Lowest energy at 2 flux quanta per cell in a hexagonal lattice with plane group p31m

A spinless charge in the infinite plane has H = (−i∇ − A)² + V, with

V = −0.1 C₁ − 0.1 C₂ + 0.05 C₃
C₁ = cos x + cos y + cos(x − y)
C₂ = sin(2x − y) − sin(x − 2y) − sin(x + y)
C₃ = sin(3x − 2y) + sin(3x − y) − sin(2x − 3y) − sin(2x + y) − sin(x − 3y) − sin(x + 2y)

The coordinates are the phases bᵢ·r of the cell's reciprocal basis, so ∇² = ∂x² + ∂x∂y + ∂y², with energies in units of ħ²b₁²/2m. Reciprocal vectors G = (h, j) have integer entries, and |G|² = h² + hj + j². Lengths are in units of 1/b₁. The field B = curl A is uniform, and B times the cell's area is 2π × 2. Bound the bottom E₀ of the spectrum.

Bounds are rounded outwards (lower ones down, upper ones up) unless marked ≈, and the factors exp(−X/2) and √(1 − exp(−X)) below are rounded up. Percentages come from the printed numbers.

The cell's area is 4π²/√0.75, so B ≈ 0.2756644, and without V the Landau levels are (2n + 1)B. Term by term V ≥ −(0.1×3 + 0.1×3 + 0.05×6) = −0.9, and subdividing the cell proves V ≥ v = −0.301. Hence E₀ ≥ B + v ≥ −0.0254. By the diamagnetic inequality, E₀ is also at least its value with no field, which plane waves put above −0.0217. To mix the two, let K = (−i∇ − A)² ≥ B and write H = 0.8K + (0.2K + V). The bracket is at least the bottom of −0.2∇² + V, which plane waves put above −0.0971. So E₀ ≥ 0.8B − 0.0971 ≥ 0.1234, better than either.

Let P project on the lowest Landau level. It turns a wave exp(iG·r) into exp(−X/2) times a unitary, with X = |G|²/2B. These are the waves of V and V²:

wave | G² | sum of coefficients' sizes ≤ | X | exp(−X/2) ≤
C₁ | 1 | 3 | 1.814 | 0.404
C₂ | 3 | 3 | 5.44 | 0.066
C₃ | 7 | 6 | 12.7 | 0.002
C₄ = cos(2x − y) + cos(x − 2y) + cos(x + y) | 3 | 3 | 5.44 | 0.066
C₅ = cos 2x + cos 2y + cos(2x − 2y) | 4 | 3 | 7.26 | 0.027
C₆ = cos(3x − 2y) + cos(3x − y) + cos(2x − 3y) + cos(2x + y) + cos(x − 3y) + cos(x + 2y) | 7 | 6 | 12.7 | 0.002
C₇ = cos 3x + cos 3y + cos(3x − 3y) | 9 | 3 | 16.3 | 0.001
C₈ = cos(4x − 2y) + cos(2x − 4y) + cos(2x + 2y) | 12 | 3 | 21.8 | 0.001
C₉ = sin(4x − 2y) − sin(2x − 4y) − sin(2x + 2y) | 12 | 3 | 21.8 | 0.001
C₁₀ = cos(4x − 3y) + cos(4x − y) + cos(3x − 4y) + cos(3x + y) + cos(x − 4y) + cos(x + 3y) | 13 | 6 | 23.6 | 0.001
C₁₁ = sin(4x − 3y) + sin(4x − y) − sin(3x − 4y) − sin(3x + y) − sin(x − 4y) − sin(x + 3y) | 13 | 6 | 23.6 | 0.001
C₁₂ = cos 4x + cos 4y + cos(4x − 4y) | 16 | 3 | 29.0 | 0.001
C₁₃ = cos(5x − 3y) + cos(5x − 2y) + cos(3x − 5y) + cos(3x + 2y) + cos(2x − 5y) + cos(2x + 3y) | 19 | 6 | 34.5 | 0.001
C₁₄ = cos(5x − 4y) + cos(5x − y) + cos(4x − 5y) + cos(4x + y) + cos(x − 5y) + cos(x + 4y) | 21 | 6 | 38.1 | 0.001
C₁₅ = cos 5x + cos 5y + cos(5x − 5y) | 25 | 3 | 45.3 | 0.001
C₁₆ = cos(6x − 3y) + cos(3x − 6y) + cos(3x + 3y) | 27 | 3 | 49.0 | 0.001
C₁₇ = cos(6x − 4y) + cos(6x − 2y) + cos(4x − 6y) + cos(4x + 2y) + cos(2x − 6y) + cos(2x + 4y) | 28 | 6 | 50.8 | 0.001

So ‖PVP‖ ≤ 0.3×0.404 + 0.3×0.066 + 0.3×0.002 = 0.1416. Each wave leaks out of the level with amplitude √(1 − exp(−X)), so the squared coupling to higher levels is at most (0.3×0.915 + 0.3×0.998 + 0.3×1)² ≤ 0.7638. It's also at most ‖PV²P‖, and
V² = 0.0375 + 0.0025 C₁ − 0.01 C₂ + 0.005 C₃ − 0.0025 C₄ + 0.015 C₅ + 0.0025 C₆ + 0.01 C₇ − 0.0075 C₈ − 0.01 C₉ − 0.005 C₁₀ − 0.005 C₁₁ − 0.0075 C₁₂ + 0.005 C₁₃ + 0.0025 C₁₄ + 0.0025 C₁₅ − 0.0025 C₁₆ − 0.00125 C₁₇
makes that at most 0.0375 + 0.0075×0.404 + 0.03×0.066 + 0.03×0.002 + 0.0075×0.066 + 0.045×0.027 + 0.015×0.002 + 0.03×0.001 + 0.0225×0.001 + 0.03×0.001 + 0.03×0.001 + 0.03×0.001 + 0.0225×0.001 + 0.03×0.001 + 0.015×0.001 + 0.0075×0.001 + 0.0075×0.001 + 0.0075×0.001 ≤ 0.0446. The two blocks of H are at least B − 0.1416 ≥ 0.13406 and 3B + v ≥ 0.52599. The 2×2 matrix with that diagonal and squared coupling 0.0446 gives E₀ ≥ 0.0419, which is no improvement. From above, the level's Gaussian state damps each wave by exp(−X). Centred at (0, 0)π, where C₁ ≈ 3.00, C₂ ≈ 0 and C₃ ≈ 0, it gives E₀ ≤ 0.2268.

The unitaries for (1, 0) and (0, 1) commute up to exp(±2πi × 1/2), so they reduce to 2×2 clock and shift matrices, times phases exp(iθ₁) and exp(iθ₂). Now let P keep N levels. At each θ, Ritz's method gives an upper bound. Any E < (2N + 1)B + v is a lower one if no eigenvalue falls below it on subtracting [PV²P − (PVP)²]/[(2N + 1)B + v − E] (Schur). The best state's energy is stationary in θ, so a grid of half-spacing δ misses it by at most ½Σ|V(G)|(|h| + |j|)²δ² ≈ 3.90δ², an allowance that the lower bounds include.

N | (2N + 1)B + v | E₀ ≥ | E₀ ≤ | width/(B − E₀) | allowance for θ | time
1 | 0.53 | 0.1175 | 0.2058 | 99% | 0.00037 | 2.7 s
2 | 1.08 | 0.1660 | 0.2058 | 45% | 0.00037 | 2.7 s
4 | 2.18 | 0.1829 | 0.1901 | 8.1% | 4.1×10⁻⁵ | 4.9 s
8 | 4.39 | 0.1858 | 0.1875 | 1.9% | 4.1×10⁻⁵ | 5.4 s
32 | 17.62 | 0.186449 | 0.186491 | 0.047% | 4.1×10⁻⁵ | 20 s

So 0.186449 ≤ E₀ ≤ 0.186491, and the lattice lowers the energy by between 0.089173 and 0.089216. The lowest level's upper bound alone finds 78% of the proved 0.089173. At other fields:

flux quanta | B | E₀ | B − E₀
0 | 0 | [−0.0217, −0.0216] | [0.0216, 0.0217]
1 | 0.1378 | [0.075, 0.090] | [0.047, 0.063]
2 | 0.2756644 | [0.186449, 0.186491] | [0.089173, 0.089216]
4 | 0.55133 | [0.4104, 0.4113] | [0.1400, 0.1410]